Three proposed lower bounds for masses 2, 1 and 1 and charges −1, −1 and 5

In the 3D continuum (ħ = 1), three particles with masses 2, 1 and 1 and charges −1, −1 and 5 have
H = p₁²/4 + p₂²/2 + p₃²/2 + 1/r₁₂ − 5/r₁₃ − 5/r₂₃.
E is the bottom of the spectrum at zero total momentum, with no exchange symmetry imposed.
Test these claims.
(a) p₃² = (p₁ + p₂)² ≤ 2p₁² + 2p₂² decouples the particles, with masses 0.4 and 1/3. Dropping the repulsion, E ≥ −0.4·5²/2 − (1/3)·5²/2.
(b) With reduced masses the bare state is exp(−10r₁₃/3 − 5r₂₃/2), where ⟨r₁₂⟩ ≤ 0.7719. Bazley's projection gives E ≥ −175/12 + min(1/0.7719, 75/16).
(c) Give each attracted particle half of p₃²/2, for reduced masses 1 and 2/3, and drop the repulsion: E ≥ −1·5²/2 − (2/3)·5²/2.

Final and intermediate bounds are rounded outwards (lower ones down, upper ones up), with their coefficients rounded in the safe direction. Gaps come from the printed bounds.

1. A trial state. Any state's mean energy bounds E from above. Put r₁₂ = x + y, r₁₃ = x + z, r₂₃ = y + z, with volume r₁₂r₁₃r₂₃ dx dy dz. For the weight exp(−αx − βy − γz), let Π = αβγ. In units of 1/Π³, the overlap (the integral of 1) is 2(α + β + γ)(αβ + αγ + βγ) − 4Π, and the integral of 1/r₁₂ is 2α²β² + (α + β + γ)Π. By parts, ψ = e^(−F) has ⟨p²⟩ = ⟨∇²F⟩/2. Take ψ = exp(−r₁₂ − 4r₁₃ − 5r₂₃/2).
ψ² has (α, β, γ) = (10, 7, 13), Π = 910 and overlap 2·30·291 − 4·910 = 13820. 1/r₁₂ gives 2·70² + 27300 = 37100, 1/r₁₃ gives 2·130² + 27300 = 61100 and 1/r₂₃ gives 2·91² + 27300 = 43862.
Then p₁² gives 37100 + 4·61100 = 281500, p₂² gives 37100 + (5/2)·43862 = 146755 and p₃² gives 4·61100 + (5/2)·43862 = 354055. The kinetic energy is (1/4)·281500 + (1/2)·146755 + (1/2)·354055 = 320780 and the net attraction is −37100 + 5·61100 + 5·43862 = 487710.
Multiplying the exponents by λ gives ⟨H⟩ ≤ 23.2113λ² − 35.2901λ. At λ ≈ 0.7602, E ≤ −35.2901²/(4·23.2113) ≤ −13.413.

2. A bound that holds. Since p₃² = (p₁ + p₂)² = p₁²/6 − p₂²/5 + 1.2((5/6)p₁ + p₂)², the kinetic energy is at least that of masses 3/2 and 5/4 around a fixed centre. Without 1/r₁₂ the ground state is exp(−15r₁₃/2 − 25r₂₃/4), at −75/4 − 125/8 = −275/8, and the next level is 375/32 higher. The bare ground state has ⟨r₁₂⟩ = 3/15 + 3/(25/2) − (3·(15/2)² + 7·(15/2)·(25/4) + 3·(25/4)²)/(2·(55/4)³) ≤ 0.3219, so by Cauchy–Schwarz 1/r₁₂ is at least 1/0.3219 times its projector. That lifts this one state and leaves the next level where it is.
E ≥ −275/8 + min(1/0.3219, 375/32) ≥ −31.269.

3. The claims.
(a) comes to −9.167 (rounded down), and is false: the trial state lies at least 4.246 below it. That raises the kinetic energy, where a lower bound has to lower it.
(b) comes to −13.288 (rounded down), and is false: the trial state lies at least 0.125 below it. That state isn't an eigenfunction without repulsion. The term p₁·p₂ takes both signs, and a correlated state can make it negative.
(c) comes to −20.834 (rounded down), and is sound. The two atoms don't commute, but a sum of operators is at least the sum of their minima.

Result: −20.834 ≤ E ≤ −13.413. Relative to the trial state's total binding, 13.413, the gaps are 133% (Bazley) and 55.3% (claim (c)).